A one-dimensional mixture of one Bose gas and four Fermi gases with contact repulsion

Spinless particles fill an infinite line, with ħ = 1, total density 1 and pair potentials λc δ(x − x′). We bound the ground-state energy per particle, E, at λ = 0.02, 0.2, 1 and 2.

Species | Density | Mass | c with A | c with B | c with C | c with D | c with E
A (boson) | 0.1 | 1 | 4 | 1 | 0 | 0 | 0
B (fermion) | 0.2 | 1 | 1 | – | 2 | 0 | 3
C (fermion) | 0.1 | 1 | 0 | 2 | – | 2 | 3
D (fermion) | 0.4 | 1 | 0 | 0 | 2 | – | 1
E (fermion) | 0.2 | 1 | 0 | 3 | 3 | 1 | –

Bounds on E and e(γ) are rounded outwards (lower ones down, upper ones up). Gaps come from the printed numbers.

A Lieb–Liniger gas of density n, inverse mass μ and coupling g has the energy density μn³e(γ)/2, with γ = g/(μn). Here e rises from γ at weak coupling to π²/3, and is enclosed from its integral equation, at the unrounded γ. The lowest state of any symmetry is bosonic, so this is a lower bound for any set of species that share μ and g. Split H into such pieces, where the μ's of those that hold a species add to at most its 1/mass, and the g's of those that hold a pair to at most its λc. The pieces' energies add to a lower bound. Like fermions never meet, so their coupling counts as ∞.

λ | Piece | n | μ | g | γ | e(γ) ≥ | Energy
0.02 | BCE | 0.5 | 0.032 | 0.04 | 2.50 | 1.211 | 0.00242
0.02 | CDE | 0.7 | 0.0076 | 0.02 | 3.76 | 1.533 | 0.00200
0.02 | AB | 0.3 | 0.013 | 0.02 | 5.13 | 1.789 | 0.00031
0.02 | BE | 0.4 | 0.012 | 0.02 | 4.17 | 1.618 | 0.00062
0.02 | CD | 0.5 | 0.0036 | 0.02 | 11.1 | 2.383 | 0.00054
0.02 | A | 0.1 | 0.987 | 0.06 | 0.608 | 0.4303 | 0.00021
0.02 | B | 0.2 | 0.943 | ∞ | ∞ | 3.289 | 0.01241
0.02 | C | 0.1 | 0.9568 | ∞ | ∞ | 3.289 | 0.00157
0.02 | D | 0.4 | 0.9888 | ∞ | ∞ | 3.289 | 0.10407
0.02 | E | 0.2 | 0.9484 | ∞ | ∞ | 3.289 | 0.01248
So E ≥ 0.1366.
0.2 | BCE | 0.5 | 0.32 | 0.4 | 2.50 | 1.211 | 0.0242
0.2 | CDE | 0.7 | 0.076 | 0.2 | 3.76 | 1.533 | 0.0200
0.2 | AB | 0.3 | 0.13 | 0.2 | 5.13 | 1.789 | 0.0031
0.2 | BE | 0.4 | 0.12 | 0.2 | 4.17 | 1.618 | 0.0062
0.2 | CD | 0.5 | 0.036 | 0.2 | 11.1 | 2.383 | 0.0054
0.2 | A | 0.1 | 0.87 | 0.6 | 6.90 | 2.030 | 0.0009
0.2 | B | 0.2 | 0.43 | ∞ | ∞ | 3.289 | 0.0057
0.2 | C | 0.1 | 0.568 | ∞ | ∞ | 3.289 | 0.0009
0.2 | D | 0.4 | 0.888 | ∞ | ∞ | 3.289 | 0.0935
0.2 | E | 0.2 | 0.484 | ∞ | ∞ | 3.289 | 0.0064
So E ≥ 0.166.
1 | BCE | 0.5 | 0.56 | 2 | 7.14 | 2.058 | 0.0720
1 | CDE | 0.7 | 0.29 | 1 | 4.93 | 1.756 | 0.0873
1 | AB | 0.3 | 0.29 | 1 | 11.5 | 2.406 | 0.0094
1 | BE | 0.4 | 0.147 | 1 | 17.0 | 2.641 | 0.0124
1 | CD | 0.5 | 0.147 | 1 | 13.6 | 2.513 | 0.0231
1 | A | 0.1 | 0.71 | 3 | 42.3 | 2.999 | 0.0011
1 | B | 0.2 | 0.003 | ∞ | ∞ | 3.289 | 0.00004
1 | C | 0.1 | 0.003 | ∞ | ∞ | 3.289 | 5×10⁻⁶
1 | D | 0.4 | 0.563 | ∞ | ∞ | 3.289 | 0.0593
1 | E | 0.2 | 0.003 | ∞ | ∞ | 3.289 | 0.00004
So E ≥ 0.264.
2 | BCE | 0.5 | 0.44 | 4 | 18.2 | 2.676 | 0.0736
2 | CDE | 0.7 | 0.41 | 2 | 6.97 | 2.038 | 0.1433
2 | AB | 0.3 | 0.41 | 2 | 16.3 | 2.617 | 0.0145
2 | BE | 0.4 | 0.146 | 2 | 34.2 | 2.938 | 0.0137
2 | CD | 0.5 | 0.146 | 2 | 27.4 | 2.859 | 0.0261
2 | A | 0.1 | 0.59 | 6 | 102 | 3.164 | 0.0009
2 | B | 0.2 | 0.004 | ∞ | ∞ | 3.289 | 0.0001
2 | C | 0.1 | 0.004 | ∞ | ∞ | 3.289 | 7×10⁻⁶
2 | D | 0.4 | 0.444 | ∞ | ∞ | 3.289 | 0.0467
2 | E | 0.2 | 0.004 | ∞ | ∞ | 3.289 | 0.0001
So E ≥ 0.319.

From above, a group of species shares one Lieb–Liniger wavefunction, with μ averaged over its particles and g over its pairs. Groups that overlap are independent, and add the mean field λc n n′ for each two of their species. Separate domains divide the line; n is then the density inside one, and its energy is weighted by its share.

λ | Group | Domain (share) | n | μ | g | γ | e(γ) ≤ | Energy
0.02 | A | 1 (1) | 0.1 | 1 | 0.08 | 0.800 | 0.5372 | 0.00027
0.02 | B | 1 (1) | 0.2 | 1 | ∞ | ∞ | 3.290 | 0.01316
0.02 | C | 1 (1) | 0.1 | 1 | ∞ | ∞ | 3.290 | 0.00165
0.02 | D | 1 (1) | 0.4 | 1 | ∞ | ∞ | 3.290 | 0.10528
0.02 | E | 1 (1) | 0.2 | 1 | ∞ | ∞ | 3.290 | 0.01316
Mean field adds 0.00800, so E ≤ 0.1416.
0.2 | A | 1 (1) | 0.1 | 1 | 0.8 | 8.00 | 2.147 | 0.0011
0.2 | B | 1 (1) | 0.2 | 1 | ∞ | ∞ | 3.290 | 0.0132
0.2 | C | 1 (1) | 0.1 | 1 | ∞ | ∞ | 3.290 | 0.0016
0.2 | D | 1 (1) | 0.4 | 1 | ∞ | ∞ | 3.290 | 0.1053
0.2 | E | 1 (1) | 0.2 | 1 | ∞ | ∞ | 3.290 | 0.0132
Mean field adds 0.0800, so E ≤ 0.215.
1 | A | 1 (0.84) | 5/42 | 1 | 4 | 33.6 | 2.933 | 0.0021
1 | BE | 1 (0.84) | 10/21 | 1 | ∞ | ∞ | 3.290 | 0.1492
1 | D | 1 (0.84) | 10/21 | 1 | ∞ | ∞ | 3.290 | 0.1492
1 | C | 2 (0.16) | 0.625 | 1 | ∞ | ∞ | 3.290 | 0.0643
Mean field adds 0.1190, so E ≤ 0.484.
2 | A | 1 (0.18) | 5/9 | 1 | 8 | 14.4 | 2.549 | 0.0393
2 | C | 1 (0.18) | 5/9 | 1 | ∞ | ∞ | 3.290 | 0.0508
2 | BE | 2 (0.82) | 20/41 | 1 | ∞ | ∞ | 3.290 | 0.1566
2 | D | 2 (0.82) | 20/41 | 1 | ∞ | ∞ | 3.290 | 0.1566
Mean field adds 0.1951, so E ≤ 0.599.

Method | λ = 0.02 | λ = 0.2 | λ = 1 | λ = 2
E ≥, pieces of one species (0.1 s per λ) | 0.1335 | 0.134 | 0.134 | 0.134
E ≥, pieces of up to two species (0.1 s) | 0.1359 | 0.158 | 0.219 | 0.260
E ≥, pieces of up to three species (0.1 s) | 0.1366 | 0.166 | 0.264 | 0.319
E ≥, pieces of up to four species (0.1 s) | 0.1366 | 0.166 | 0.264 | 0.319
E ≥, pieces of up to five species (0.1 s) | 0.1366 | 0.166 | 0.264 | 0.319
E ≤, all independent | 0.1416 | 0.215 | 0.535 | 0.935
E ≤, one group | 1.6450 | 1.645 | 1.645 | 1.645
E ≤, all apart | 1.2621 | 1.381 | 1.521 | 1.573
E ≤, best grouping | 0.1416 | 0.215 | 0.484 | 0.599
best gap/upper bound | 3.5% | 23% | 45% | 47%